A ladder of bounds on the lowest ¹Σg⁺, ³Σu⁺ and ¹Σu⁺ levels of BHe₂⁷⁺ (line, R = 1.5 bohr)

Two electrons move in the continuum around fixed nuclei: He(1), B and He(2) lie on a line in that order, with spacing R, where R = 1.5. In atomic units Ĥ = h₁ + h₂ + 1/r₁₂, with h = −∇²/2 − 2/r_He(1) − 5/r_B − 2/r_He(2). Energies omit the nuclear repulsion, 2·10/1.5 + 4/3 ≈ 14.667. The point group is D∞h, of whose rotations about the z axis only multiples of 45° are used to sort the states. In each of the sectors ¹Σg⁺ (totally symmetric), ³Σu⁺ (transforming like z) and ¹Σu⁺, the levels are E₀ ≤ E₁ ≤ …, with each multiplet counted once. Enclose E₀.

Bounds are rounded outwards (lower ones and ρ down, upper ones up). Percentage gaps come from the printed numbers.

The simplest bound unites the centres. With the hydrogen-like g_A = −∇²/2 − 9/r_A, h = (2/9)g_He(1) + (5/9)g_B + (2/9)g_He(2), so dropping the repulsion and filling each g's shells gives at least −81 for singlets (1s²) and −50.625 for triplets (1s 2s). The states of h below −1.82 are counted by the eigenvalues above 1 of its Birman–Schwinger kernel. Expanding that in 1950 Sturmians, with a bound on the rest, shows that eigenvalue number 32 is at most 0.983, so there are only 31: 7×σg + 4×σu + 4×πu + 2×πg + 2×δg + δu + φu. Gaussian orbitals |i⟩ approximate those, and 3×σu + 2×πu + 4×σg + πg + δg more allow for correlation. Bounds on their residuals prove h ≥ Σ eᵢ|i⟩⟨i| − 1.82(1 − P), where P projects on all 46. These are the main ones used below, with their radius about the centre of charge, their mean inverse distance from each kind of centre (which shows where they sit) and their e:

orbital | √⟨r²⟩ | ⟨1/r_He(1)⟩ | ⟨1/r_B⟩ | e
1σg | 0.346 | 0.67 | 5.00 | −15.181
1σu | 1.24 | 1.04 | 1.05 | −6.552
2σg | 1.37 | 1.07 | 1.04 | −6.274
3σg | 1.4 | 0.88 | 1.07 | −4.666
2σu | 1.5 | 1.04 | 1.06 | −4.424
4σg | 2.2 | 0.53 | 0.69 | −3.213
3σu | 2.3 | 0.60 | 0.52 | −2.922
4σu | 2.9 | 0.48 | 0.53 | −2.293

¹Σg⁺ has 11·12/2 (σg⊗σg) + 7·8/2 (σu⊗σu) + 6·7/2 (πu⊗πu) + 3·4/2 (πg⊗πg) + 3·4/2 (δg⊗δg) + 1·2/2 (δu⊗δu) + 1·2/2 (φu⊗φu) = 129 configurations. ³Σu⁺ has 11·7 (σg⊗σu) + 6·3 (πu⊗πg) + 3·1 (δg⊗δu) = 98 configurations. ¹Σu⁺ has 11·7 (σg⊗σu) + 6·3 (πu⊗πg) + 3·1 (δg⊗δu) = 98 configurations. Without repulsion a configuration has its bare energy, the sum of its e. A state with an electron outside P is only known to lie above −15.181 − 1.82 = −17.001, a ceiling on every bound from these orbitals. Bazley's projection restores part of the repulsion: by Cauchy–Schwarz, 1/r₁₂ is at least the operator that is (Q r₁₂ Q)⁻¹ on a set Q of configurations and 0 elsewhere, so that replacement lowers every level.

Alone in Q, a configuration is lifted by 1/⟨r₁₂⟩, which is less than its true ⟨1/r₁₂⟩, while the others stay at their bare energies. The lowest few are:

sector | configuration | bare | ⟨r₁₂⟩ | bare + 1/⟨r₁₂⟩ | ⟨1/r₁₂⟩
¹Σg⁺ | (1σg)² | −15.181 − 15.181 = −30.362 | 0.4373 | −28.08 | 3.13
¹Σg⁺ | 1σg 2σg | −15.181 − 6.274 = −21.455 | 1.330 | −20.70 | 0.986
¹Σg⁺ | 1σg 3σg | −15.181 − 4.666 = −19.847 | 1.370 | −19.12 | 1.01
¹Σg⁺ | 1σg 4σg | −15.181 − 3.213 = −18.394 | 2.100 | −17.92 | 0.656
³Σu⁺ | 1σg 1σu | −15.181 − 6.552 = −21.733 | 1.219 | −20.91 | 0.976
³Σu⁺ | 1σg 2σu | −15.181 − 4.424 = −19.605 | 1.421 | −18.90 | 0.948
³Σu⁺ | 1σg 3σu | −15.181 − 2.922 = −18.103 | 2.191 | −17.65 | 0.513
³Σu⁺ | 1σg 4σu | −15.181 − 2.293 = −17.474 | 2.744 | −17.11 | 0.490
¹Σu⁺ | 1σg 1σu | −15.181 − 6.552 = −21.733 | 1.182 | −20.89 | 1.08
¹Σu⁺ | 1σg 2σu | −15.181 − 4.424 = −19.605 | 1.382 | −18.88 | 1.10
¹Σu⁺ | 1σg 3σu | −15.181 − 2.922 = −18.103 | 2.190 | −17.65 | 0.517
¹Σu⁺ | 1σg 4σu | −15.181 − 2.293 = −17.474 | 2.736 | −17.11 | 0.535

With Q made of all configurations of the lowest orbitals (67 s in all), each sector's first two levels are bounded as follows:

orbitals | size of Q in ¹Σg⁺ | E₀ ≥ | E₁ ≥ | size of Q in ³Σu⁺ | E₀ ≥ | E₁ ≥ | size of Q in ¹Σu⁺ | E₀ ≥ | E₁ ≥
1 | 1 | −28.076 | −21.455 | 0 | −21.733 | −19.605 | 0 | −21.733 | −19.605
2 | 2 | −28.074 | −21.455 | 1 | −20.913 | −19.605 | 1 | −20.887 | −19.605
3 | 4 | −28.036 | −20.680 | 2 | −20.909 | −19.605 | 2 | −20.885 | −19.605
5 | 5 | −28.030 | −20.677 | 2 | −20.909 | −19.605 | 2 | −20.885 | −19.605
7 | 10 | −27.983 | −20.658 | 6 | −20.858 | −18.806 | 6 | −20.823 | −18.757
12 | 16 | −27.967 | −20.632 | 9 | −20.856 | −18.804 | 9 | −20.821 | −18.756
18 | 29 | −27.956 | −20.631 | 18 | −20.853 | −18.803 | 18 | −20.818 | −18.755
31 | 56 | −27.945 | −20.621 | 38 | −20.847 | −18.771 | 38 | −20.810 | −18.715
37 | 89 | −27.891 | −20.602 | 66 | −20.834 | −18.735 | 66 | −20.790 | −18.660
46 | 129 | −27.634 | −20.567 | 98 | −20.821 | −18.686 | 98 | −20.775 | −18.584

For a normalized ψ of K symmetrized correlated Gaussians, λ = ⟨Ĥ⟩ is an upper bound and r = (Ĥ − λ)ψ is the residual. If λ < ρ ≤ E₁, then (Ĥ − E₀)(Ĥ − ρ) ≥ 0, which gives Temple's E₀ ≥ λ − ‖r‖²/(ρ − λ). Even with half its kinetic energy, h is certified to stay above −32. So with T the electrons' kinetic energy and any s > 0, Ĥ + c ≥ (T + s)/2 for c = 64 + s/2. Dividing the product by Ĥ + c discounts the residual's short wavelengths, and gives the weighted bound E₀ ≥ λ − μ(ρ + c)/(ρ − λ) for a certified μ ≥ 2⟨r|(T + s)⁻¹|r⟩. Both norms are rounded up far enough to cover the rounding of λ.

¹Σg⁺ has ρ = −20.567, s = 20 and c = 74:

K | λ | ‖r‖² | μ | Temple's bound | weighted bound | seconds
2 | −26.840 | 299 | 1.10 | −74.6 | −36.210 | 0.03
4 | −27.248 | 187 | 0.260 | −55.3 | −29.328 | 0.07
8 | −27.353 | 97.8 | 0.0333 | −41.8 | −27.616 | 0.2
16 | −27.3658 | 32.3 | 0.00262 | −32.12 | −27.3864 | 0.3
32 | −27.36696 | 12.5 | 0.000234 | −29.21 | −27.36880 | 0.8
64 | −27.3670538 | 4.13 | 1.16×10⁻⁵ | −27.975 | −27.3671450 | 2.8
128 | −27.36705767 | 2.79 | 8.27×10⁻⁷ | −27.778 | −27.36706417 | 11

In the last row ρ − λ = 6.80005767, so the weighted bound subtracts 8.27×10⁻⁷·53.433/6.80005767 ≤ 0.00000650.

³Σu⁺ has ρ = −18.686, s = 20 and c = 74:

K | λ | ‖r‖² | μ | Temple's bound | weighted bound | seconds
2 | −20.164 | 182 | 0.902 | −143.4 | −53.922 | 0.03
4 | −20.580 | 130 | 0.282 | −89.3 | −28.816 | 0.06
8 | −20.743 | 87.4 | 0.0989 | −63.3 | −23.403 | 0.1
16 | −20.792 | 45.4 | 0.0171 | −42.4 | −21.242 | 0.3
32 | −20.8001 | 16.6 | 0.00174 | −28.66 | −20.8457 | 0.8
64 | −20.80089 | 5.92 | 0.000119 | −23.61 | −20.80401 | 2.5
128 | −20.800937 | 2.73 | 1.11×10⁻⁵ | −22.10 | −20.801228 | 9.3

In the last row ρ − λ = 2.114937, so the weighted bound subtracts 1.11×10⁻⁵·55.314/2.114937 ≤ 0.000291.

¹Σu⁺ has ρ = −18.584, s = 20 and c = 74:

K | λ | ‖r‖² | μ | Temple's bound | weighted bound | seconds
4 | −20.545 | 131 | 0.274 | −87.4 | −28.288 | 0.08
8 | −20.693 | 86.9 | 0.0931 | −61.9 | −23.140 | 0.1
16 | −20.737 | 34.5 | 0.0162 | −36.8 | −21.154 | 0.3
32 | −20.7442 | 12.7 | 0.00209 | −26.63 | −20.7979 | 0.7
64 | −20.74509 | 6.95 | 0.000140 | −23.97 | −20.74868 | 2.5
128 | −20.745152 | 2.81 | 1.08×10⁻⁵ | −22.05 | −20.745429 | 9.0
256 | −20.7451564 | 2.04 | 2.12×10⁻⁶ | −21.690 | −20.7452108 | 43

In the last row ρ − λ = 2.1611564, so the weighted bound subtracts 2.12×10⁻⁶·55.416/2.1611564 ≤ 0.0000544.

Here are the lower bounds together. In brackets is each one's gap to the best upper bound, relative to the ionization energy (the ion's ground energy, from a separate trial function, less this level's upper bound: −15.167 + 27.367 = 12.200 for ¹Σg⁺, −15.167 + 20.800 = 5.633 for ³Σu⁺, −15.167 + 20.745 = 5.578 for ¹Σu⁺).

method | ¹Σg⁺ | ³Σu⁺ | ¹Σu⁺
united centres | −81 (440%) | −50.625 (529%) | −81 (1080%)
bare | −30.362 (25%) | −21.733 (17%) | −21.733 (18%)
Bazley, one configuration | −28.076 (5.8%) | −20.913 (2.0%) | −20.887 (2.5%)
Bazley, 46 orbitals | −27.634 (2.2%) | −20.821 (0.36%) | −20.775 (0.54%)
Temple | −27.778 (3.4%) | −22.10 (23%) | −21.690 (17%)
weighted | −27.36706417 (0.000053%) | −20.801228 (0.0052%) | −20.7452108 (0.00098%)
E₀ ∈ | [−27.36706417, −27.36705767] | [−20.801228, −20.800937] | [−20.7452108, −20.7451564]

³Σu⁺ − ¹Σg⁺ is in [6.56582967, 6.56612717], and the first row whose bound on ³Σu⁺ proves that order is "bare". ¹Σu⁺ − ¹Σg⁺ is in [6.62184687, 6.62190777], and the first row whose bound on ¹Σu⁺ proves that order is "bare". Adding at least 14.666 for the centres puts ¹Σg⁺ above −12.702, at least 9.270 above separated ground-state B³⁺ + He²⁺ + He²⁺ (at most −(5 − 5/16)² ≤ −21.972, by a screened 1s² trial function). Adding at least 14.666 for the centres puts ³Σu⁺ above −6.136, at least 8.364 above separated ground-state B⁴⁺ + He⁺ + He²⁺ (−25/2 − 2 = −14.5). The lowest triplet is ³Σu⁺, as the same methods give ³Σg⁺ ≥ −20.641, ³Πu ≥ −19.625, ³Πg ≥ −18.228 and at least −17.789 in every other sector. The last trial functions have these means, which are not bounds (Σ runs over the electrons, and equivalent centres are averaged):

state | kinetic energy | r₁₂ | 1/r₁₂ | Σ1/r_He(1) | Σ1/r_B
¹Σg⁺ | 22.017 | 0.483 | 2.813 | 1.335 | 9.371
³Σu⁺ | 14.920 | 1.34 | 0.865 | 1.781 | 5.892
¹Σu⁺ | 14.983 | 1.35 | 0.886 | 1.803 | 5.881